He⁺ in a slab of width 5.5, m = 2: a two-sided bound from Temple's inequality, and the terms that raise the lower bound

An electron moves at distance r from a nucleus of charge 2 fixed at the origin. A hard wall confines it to −1.5 ≤ z ≤ 4. E is the lowest level with angular momentum 2 about the z axis. In atomic units
  H = −∇²/2 + V, with V = −2/r.
The task is to bound E from both sides, without a basis set. Proved bounds are rounded outwards at each step, starting from unrounded values. The window and the final percentages come from the printed energies, and a number after “at most” is rounded up.

The configurations are |z| ≤ r with −1.5 ≤ z ≤ 4. The lowest state is unique and has no nodes beyond those that its symmetry forces, so it is χ times a function of r and z, where χ = (x + iy)². As ∇²χ = 0, ∇²(χf) = χΔf, where Δf = ∇²f + 2∇χ·∇f/χ. Then
  |∇r|² = 1, |∇z|² = 1, ∇r·∇z = z/r, Δr = 6/r, Δz = 0.

Let E₁ be the next level among states of this form, or the start of their continuum if there is none. On these states (H − E)(H − E₁) ≥ 0, as no level lies between. For a trial state with mean ⟨H⟩ < E₁ and variance σ² = ⟨H²⟩ − ⟨H⟩², that gives
  ⟨H⟩ − σ²/(E₁ − ⟨H⟩) ≤ E ≤ ⟨H⟩ (Temple's inequality).
E₁ may be replaced by a proved lower bound that is still above ⟨H⟩, but not by a variational estimate, which is too high. So first bound E₁ from below.

Share the kinetic energy between K = −κ∇²/2 − 2/r and L = −η²∇²/2, with κ + η² = 1.
Take K first, without the wall. This is hydrogen-like, with levels −2/(κn²), and among all states with this angular momentum about the axis there is one with n = 3 below those with n = 4. So its two lowest levels are at least K₀ = −2/(9κ) and K₁ = −1/(8κ).
Now take L. Motion along the walls is free, so the spectrum is continuous from its lowest point, and motion between them costs at least η²π²/60.5, where π² > 9.86. So its two lowest levels are at least L₀ = 0.1629η² and L₁ = 0.1629η².
By Weyl's inequality, E₁ is at least K₁ + L₀ and at least K₀ + L₁. Scan η from 0 to 0.95 in steps of 0.05. Some of the results, including the best, are:
  η | K₁ + L₀ | K₀ + L₁
  0 | −0.125 | −0.223
  0.3 | −0.123 | −0.230
  0.6 | −0.137 | −0.289
  0.9 | −0.526 | −1.038
  0.35 | −0.123 | −0.234
The best is η = 0.35, which proves E₁ ≥ −0.123.

Another way is to use 1/r ≤ 1/ρ, where ρ is the distance from the axis. The motions along and across the axis then separate. Across it, there is a two-dimensional hydrogen-like atom, with levels −2/n², and with this angular momentum the lowest two have n = 5/2 and 7/2, and are −8/25 and −8/49. Along it, the levels between the walls are at least j²π²/60.5, and as π² > 9.86, those with j = 1 and 2 are at least 0.1629 and 0.6519. Exciting one or the other gives at least −0.001 or 0.331, which proves E₁ ≥ −0.001.

The better of these is E₁ ≥ −0.001. Now take ψ = χwP exp(−S), where w = 6 + 2.5z − z² vanishes on the wall. For any function g,
  H(χg exp(−S)) = χ(Wg + ∇S·∇g − Δg/2) exp(−S), with W = V + ΔS/2 − |∇S|²/2.
The variance is the mean square of Hψ/ψ − ⟨H⟩, the deviation of the local energy. Each round shows how much of it lies in a few regions, but chooses its term by scanning a fixed list of 18 terms for P and 3 for S. A constant in a denominator is tried at two values, and the better is used. Terms are ranked by the lower bound that they give. The best term, one of the next four, the one with the lowest ⟨H⟩ and a few drawn at random are shortlisted and optimized more thoroughly, and the best of them is kept. A large variational calculation, which is no part of the proof, is done first to set the regions and the constants, to measure gains and to judge when to stop.
The tables below are only computed. Those of the shortlists use unrounded values, and leave out near-ties with the best. For each state that is kept, P is optimized again after S is rounded, and ⟨H⟩ and σ² are enclosed by quadrature with rigorous error bounds.

Start with S = 0.5r and P = 1.
Then ⟨H⟩ ≈ −0.08193 and σ² ≤ 0.00391. Temple's correction is at most 0.00391/0.0809 ≤ 0.0484, which proves −0.1304 ≤ E ≤ −0.0819.

Round 1. Of four regions, which may overlap, those with the most variance are:
  region | probability | share of σ² | mean deviation there
  r > 7.4 | 29% | 27% | 0.042
  z < −0.28 | 9% | 28% | 0.06
  z > 2.5 | 8% | 27% | −0.07
With all the parameters optimized again for each shortlisted term:
  term | its coefficient | ⟨H⟩ | σ² | lower bound
  r² in S | no gain (meaning under about 1% of what is left to gain)
  z² in S | −0.028 | −0.10022 | 0.00149 | −0.1153
  1/(10 + r²) in P | 4.5 | −0.08491 | 0.00371 | −0.1291
  1/(2 + r) in P | 2.2 | −0.08460 | 0.00370 | −0.1289
  z²/(10 + r) in P | 0.53 | −0.10044 | 0.00142 | −0.1147
Keep z²/(10 + r) in P. Rounded, S = 0.66r and P = 1 + 0.5z²/(10 + r).
Then ⟨H⟩ ≈ −0.10041 and σ² ≤ 0.00144. Temple's correction is at most 0.00144/0.0994 ≤ 0.0145, which proves −0.1150 ≤ E ≤ −0.1004.

Round 2. Of four regions, which may overlap, those with the most variance are:
  region | probability | share of σ² | mean deviation there
  r > 7.4 | 10% | 15% | 0.013
  z < −0.28 | 9% | 58% | 0.045
  z > 2.5 | 8% | 38% | −0.033
With all the parameters optimized again for each shortlisted term:
  term | its coefficient | ⟨H⟩ | σ² | lower bound
  r² in S | 0.0042 | −0.10079 | 0.00136 | −0.1144
  1/(10 + r + z) in P | −4.0 | −0.10028 | 0.00123 | −0.1127
  rz² in P | −0.0012 | −0.10044 | 0.00139 | −0.1144
  rz in P | 0.0090 | −0.09998 | 8.87×10⁻⁴ | −0.1089
  z/(10 + r) in P | 0.64 | −0.09925 | 0.00118 | −0.1112
  r in P | 0.044 | −0.10051 | 0.00139 | −0.1145
Keep rz in P, although r² in S gives a lower ⟨H⟩. Rounded, S = 0.64r and P = 1 + 0.4z²/(10 + r) + 0.009rz.
Then ⟨H⟩ ≈ −0.099769 and σ² ≤ 9.24×10⁻⁴. Temple's correction is at most 9.24×10⁻⁴/0.0987 ≤ 0.00937, which proves −0.10914 ≤ E ≤ −0.09976.

Round 3. Of four regions, which may overlap, those with the most variance are:
  region | probability | share of σ² | mean deviation there
  r > 7.4 | 12% | 23% | 0.025
  z < −0.28 | 8% | 28% | −0.005
  z > 2.5 | 9% | 60% | −0.003
With all the parameters optimized again for each shortlisted term:
  term | its coefficient | ⟨H⟩ | σ² | lower bound
  z⁴ in P | 0.00032 | −0.10044 | 8.13×10⁻⁴ | −0.1086
  r² in P | 0.013 | −0.09747 | 0.00102 | −0.1080
  1/(50 + r²) in P | −22 | −0.09990 | 8.15×10⁻⁴ | −0.1081
  r² in S | 0.0049 | −0.10071 | 7.73×10⁻⁴ | −0.1085
  r²z² in P | −0.00023 | −0.09943 | 7.72×10⁻⁴ | −0.1073
Keep r²z² in P, although r² in S gives a lower ⟨H⟩. Rounded, S = 0.63r and P = 1 + 0.6z²/(10 + r) + 0.01rz − 0.00023r²z².
Then ⟨H⟩ ≈ −0.099584 and σ² ≤ 7.68×10⁻⁴. Temple's correction is at most 7.68×10⁻⁴/0.0985 ≤ 0.00780, which proves −0.10739 ≤ E ≤ −0.09958.

Round 4. Of four regions, which may overlap, those with the most variance are:
  region | probability | share of σ² | mean deviation there
  r < 2.6 | 6% | 23% | −0.038
  z < −0.28 | 8% | 25% | −0.004
  z > 2.5 | 10% | 44% | 0.007
With all the parameters optimized again for each shortlisted term:
  term | its coefficient | ⟨H⟩ | σ² | lower bound
  z³ in P | 0.0038 | −0.10060 | 5.09×10⁻⁴ | −0.1057
  r²z in P | no gain
  1/(2 + r) in P | 0.50 | −0.09880 | 8.15×10⁻⁴ | −0.1071
  r³ in P | 0.00037 | −0.09722 | 9.42×10⁻⁴ | −0.1070
  z⁴ in P | 0.0011 | −0.10113 | 3.57×10⁻⁴ | −0.1047
Keep z⁴ in P. Rounded, S = 0.66r and P = 1 + 0.6z²/(10 + r) + 0.009rz − 0.0005r²z² + 0.0012z⁴.
Then ⟨H⟩ ≈ −0.101197 and σ² ≤ 3.52×10⁻⁴. Temple's correction is at most 3.52×10⁻⁴/0.100 ≤ 0.00352, which proves −0.10472 ≤ E ≤ −0.10119.
In one more round, the best term closes less than a fifth of the gap from the last table's best bound to the large calculation's E, so stop here.

The window is 0.0035 wide. The large variational calculation gives E ≈ −0.10160 and E₁ ≤ 0.021 (computed). So 88% of the window lies below E, and a better bound on E₁ could cut Temple's correction by at most 19%.